Proving Temple's hypothesis for ¹Σ⁺, ³Σ⁺ and ³Π in two electrons on charges 5/2 and 2 at R = 0.5 bohr

Two electrons move in the continuum around fixed point charges: X(1) and X(2) are a distance R apart, where R = 0.5. In atomic units Ĥ = h₁ + h₂ + 1/r₁₂, with h = −∇²/2 − (5/2)/r_X(1) − 2/r_X(2). Energies omit the Coulomb energy among the centres, 5/0.5 = 10. The point group is C∞v, of whose rotations about the z axis only multiples of 45° are used to sort the states. In each of the sectors ¹Σ⁺ (totally symmetric), ³Σ⁺ and ³Π (transforming like x), the levels are E₀ ≤ E₁ ≤ …, with each multiplet counted once. How much repulsion must a bound on E₁ keep for Temple's inequality to bound E₀?

Bounds are rounded outwards (lower ones and ρ down, upper ones up). Gaps and widths come from the printed numbers, and the gaps are rounded up.

For a normalized ψ of K symmetrized correlated Gaussians, λ = ⟨Ĥ⟩ is an upper bound and r = (Ĥ − λ)ψ is the residual. If λ < ρ ≤ E₁, then (Ĥ − E₀)(Ĥ − ρ) ≥ 0, which gives Temple's E₀ ≥ λ − ‖r‖²/(ρ − λ). Even with half its kinetic energy, h is certified to stay above −10.9. So with T the electrons' kinetic energy and any s > 0, Ĥ + c ≥ (T + s)/2 for c = 21.8 + s/2. Dividing the product by Ĥ + c discounts the residual's short wavelengths, and gives the weighted bound E₀ ≥ λ − μ(ρ + c)/(ρ − λ) for a certified μ ≥ 2⟨r|(T + s)⁻¹|r⟩. Both norms are rounded up far enough to cover the rounding of λ.

The states of h below −0.52 are counted by the eigenvalues above 1 of its Birman–Schwinger kernel. Expanding that in 1300 Sturmians, with a bound on the rest, shows that eigenvalue number 31 is at most 0.909, so there are only 30: 10×σ + 6×π + 3×δ + φ. Gaussian orbitals |i⟩ approximate those, and 4×σ + 3×π + δ more, marked °, allow for correlation. Bounds on their residuals prove h ≥ Σ eᵢ|i⟩⟨i| − 0.52(1 − P), where P projects on all 42. These are the main ones used below, with their radius about the centre of charge, their mean inverse distance from each kind of centre (which shows where they sit) and their e:

orbital | √⟨r²⟩ | ⟨1/r_X(1)⟩ | ⟨1/r_X(2)⟩ | e
1σ | 0.537 | 2.76 | 2.43 | −7.102
2σ | 1.05 | 1.42 | 1.49 | −2.926
1π | 1.30 | 1.01 | 0.99 | −2.375
3σ | 1.73 | 0.87 | 0.82 | −2.101
4σ | 2.7 | 0.57 | 0.58 | −1.226
2π | 2.5 | 0.51 | 0.51 | −1.134
3π | 3.1 | 0.47 | 0.46 | −1.079
6σ | 3.6 | 0.42 | 0.40 | −0.992
4π | 5.0 | 0.28 | 0.28 | −0.637
6π | 5.6 | 0.27 | 0.26 | −0.614
10σ | 6.2 | 0.25 | 0.24 | −0.576
11σ° | 3.1 | 0.77 | 0.80 | −0.220
7π° | 3.4 | 0.63 | 0.62 | −0.186
13σ° | 2.1 | 2.01 | 1.87 | 0.336
9π° | 0.96 | 2.13 | 1.89 | 3.443
14σ° | 0.81 | 3.71 | 3.30 | 4.350

Without repulsion a configuration has its bare energy, the sum of its e. A state with an electron outside P is only known to lie above −7.102 − 0.52 = −7.622, a ceiling on every bound from these orbitals. Bazley's projection restores part of the repulsion: by Cauchy–Schwarz, 1/r₁₂ is at least the operator that is (Q r₁₂ Q)⁻¹ on a set Q of configurations and 0 elsewhere, so that replacement lowers every level. A bound is set either by an eigenvalue of the matrix inside Q or by something left outside. Q starts from the lowest two configurations. Each later step adds the lowest one outside if that holds the bound down, and otherwise the one that gains most at that step. The first few give a certificate: with their bare energies D on a diagonal and a rounded matrix M ≥ Q r₁₂ Q, completing squares in D + M⁻¹ − x leaves as many negative ones as there are eigenvalues below x. That is done with the exact M⁻¹ and shown rounded, without terms under 0.0005, and rounding M and x can leave it a little below the table's row for the same configurations. The conclusions use each table's last row, and not these short certificates. Each table also shows how far below λ the two bounds on E₀ fall with that ρ, rounded up.

¹Σ⁺ has 14·15/2 (σ⊗σ) + 9·10/2 (π⊗π) + 4·5/2 (δ⊗δ) + 1·2/2 (φ⊗φ) = 161 configurations. With K = 256 (40 s), λ = −12.37924956, ‖r‖² = 0.236, s = 5, c = 24.3 and μ = 1.09×10⁻⁶.

added to Q | its bare energy | ρ set by | ρ | ρ − λ | Temple gap | weighted gap
nothing |  | 1σ 2σ | −10.028 | 2.35124956 | 0.101 | 0.00000662
(1σ)² | −7.102 − 7.102 = −14.204 | 1σ 2σ | −10.028 | 2.35124956 | 0.101 | 0.00000662
1σ 2σ | −7.102 − 2.926 = −10.028 | 1σ 3σ | −9.203 | 3.17624956 | 0.0744 | 0.00000519
1σ 3σ | −7.102 − 2.101 = −9.203 | Q's matrix | −8.999 | 3.38024956 | 0.0699 | 0.00000494
1σ 4σ | −7.102 − 1.226 = −8.328 | Q's matrix | −8.968 | 3.41124956 | 0.0692 | 0.00000490
1σ 14σ° | −7.102 + 4.350 = −2.752 | Q's matrix | −8.944 | 3.43524956 | 0.0687 | 0.00000488
1σ 11σ° | −7.102 − 0.220 = −7.322 | Q's matrix | −8.917 | 3.46224956 | 0.0682 | 0.00000485
all 161 |  | Q's matrix | −8.834 | 3.54524956 | 0.0666 | 0.00000476

Dropping the repulsion already gives ρ > λ. For the first three, with x = −9.001:

rows of M | rows of M⁻¹, to four decimals | diagonal of D + M⁻¹ − x
0.687  −0.023  −0.188 | 1.5030  0.0320  0.1691 | −3.7000
−0.023  0.974  0.020 | 0.0320  1.0276  −0.0087 | 0.0006
−0.188  0.020  1.667 | 0.1691  −0.0087  0.6191 | 0.4171

The quadratic form is about −3.700(v₁ − 0.009v₂ − 0.046v₃)² + 0.425(v₃ − 0.017v₂)² + 0.0008v₂². Outside Q nothing is below 1σ 4σ at −8.328, so E₁ ≥ −9.001, against the table's −8.999.

³Σ⁺ has 14·13/2 (σ⊗σ) + 9·8/2 (π⊗π) + 4·3/2 (δ⊗δ) = 133 configurations. With K = 256 (35 s), λ = −9.063279, ‖r‖² = 0.289, s = 5, c = 24.3 and μ = 7.90×10⁻⁶.

added to Q | its bare energy | ρ set by | ρ | ρ − λ | Temple gap | weighted gap
nothing |  | 1σ 3σ | −9.203 | −0.139721 | no bound | no bound
1σ 2σ | −7.102 − 2.926 = −10.028 | Q's matrix | −9.178 | −0.114721 | no bound | no bound
1σ 3σ | −7.102 − 2.101 = −9.203 | Q's matrix | −8.614 | 0.449279 | 0.644 | 0.000276
1σ 6σ | −7.102 − 0.992 = −8.094 | Q's matrix | −8.600 | 0.463279 | 0.624 | 0.000268
1σ 13σ° | −7.102 + 0.336 = −6.766 | Q's matrix | −8.586 | 0.477279 | 0.606 | 0.000261
1σ 10σ | −7.102 − 0.576 = −7.678 | Q's matrix | −8.576 | 0.487279 | 0.594 | 0.000255
1π 9π° | −2.375 + 3.443 = 1.068 | Q's matrix | −8.572 | 0.491279 | 0.589 | 0.000253
all 133 |  | Q's matrix | −8.559 | 0.504279 | 0.574 | 0.000247

In this order it takes two configurations to lift ρ above λ. For the first three, with x = −8.601:

rows of M | rows of M⁻¹, to four decimals | diagonal of D + M⁻¹ − x
1.177  −0.015  −0.003 | 0.8497  0.0080  0.0018 | −0.5773
−0.015  1.697  −0.458 | 0.0080  0.6113  0.0813 | 0.0093
−0.003  −0.458  3.444 | 0.0018  0.0813  0.3012 | 0.8082

The quadratic form is about 0.808(v₃ + 0.002v₁ + 0.101v₂)² − 0.577(v₁ − 0.014v₂)² + 0.0012v₂². Outside Q nothing is below 1σ 4σ at −8.328, so E₁ ≥ −8.601, against the table's −8.600.

³Π has 14·9 (σ⊗π) + 9·4 (π⊗δ) + 4·1 (δ⊗φ) = 166 configurations. With K = 256 (50 s), λ = −8.647749, ‖r‖² = 0.282, s = 5, c = 24.3 and μ = 1.12×10⁻⁵. This ψ also reaches ³Φ, which Bazley's bound puts above −7.622.

added to Q | its bare energy | ρ set by | ρ | ρ − λ | Temple gap | weighted gap
nothing |  | 1σ 2π | −8.236 | 0.411749 | 0.685 | 0.000437
1σ 1π | −7.102 − 2.375 = −9.477 | 1σ 2π | −8.236 | 0.411749 | 0.685 | 0.000437
1σ 2π | −7.102 − 1.134 = −8.236 | 1σ 3π | −8.181 | 0.466749 | 0.605 | 0.000387
1σ 3π | −7.102 − 1.079 = −8.181 | Q's matrix | −7.822 | 0.825749 | 0.342 | 0.000224
1σ 7π° | −7.102 − 0.186 = −7.288 | Q's matrix | −7.813 | 0.834749 | 0.338 | 0.000222
1σ 4π | −7.102 − 0.637 = −7.739 | Q's matrix | −7.812 | 0.835749 | 0.338 | 0.000221
1σ 6π | −7.102 − 0.614 = −7.716 | Q's matrix | −7.808 | 0.839749 | 0.336 | 0.000220
all 166 |  | Q's matrix | −7.795 | 0.852749 | 0.331 | 0.000217

Dropping the repulsion already gives ρ > λ. For the first three, with x = −7.822:

rows of M | rows of M⁻¹, to four decimals | diagonal of D + M⁻¹ − x
1.352  −0.014  −0.369 | 0.7657  0.0039  0.0954 | −0.8893
−0.014  2.363  0.016 | 0.0039  0.4232  −0.0018 | 0.0092
−0.369  0.016  2.960 | 0.0954  −0.0018  0.3497 | −0.0093

The quadratic form is about −0.889(v₁ − 0.004v₂ − 0.107v₃)² + 0.0092(v₂ − 0.150v₃)² + 0.0008v₃². Outside Q nothing is below 1σ 4π at −7.739, so E₁ ≥ −7.822.

Below, E₀ is enclosed by λ and the smallest gap. Separate Ritz calculations bound E₁ from above. The width of E₀'s enclosure is given relative to the ionization energy (the ion's ground energy, from a separate trial function, less this level's upper bound: −7.101 + 12.379 = 5.278 for ¹Σ⁺, −7.101 + 9.063 = 1.962 for ³Σ⁺, −7.101 + 8.647 = 1.546 for ³Π).

sector | leading configurations of E₀ → E₁ (uncertified) | E₀ | width | E₁ | E₁ − E₀
¹Σ⁺ | (1σ)² (98%) → 1σ 2σ (90%) | [−12.37925432, −12.37924956] | 0.000090% | [−8.834, −8.781] | [3.545, 3.599]
³Σ⁺ | 1σ 2σ (97%) → 1σ 3σ (97%) | [−9.063526, −9.063279] | 0.013% | [−8.559, −8.548] | [0.504, 0.516]
³Π | 1σ 1π (96%) → 1σ 2π (71%) | [−8.647966, −8.647749] | 0.014% | [−7.795, −7.782] | [0.852, 0.866]

The second Ritz value of ψ's Gaussians, −8.748 in ¹Σ⁺ and −7.777 in ³Π, is above E₁ and would be a false ρ. The lowest triplet is ³Σ⁺, as the same methods give ³Π ≥ −8.647966, ³Δ ≥ −7.783 and at least −7.622 in every other sector.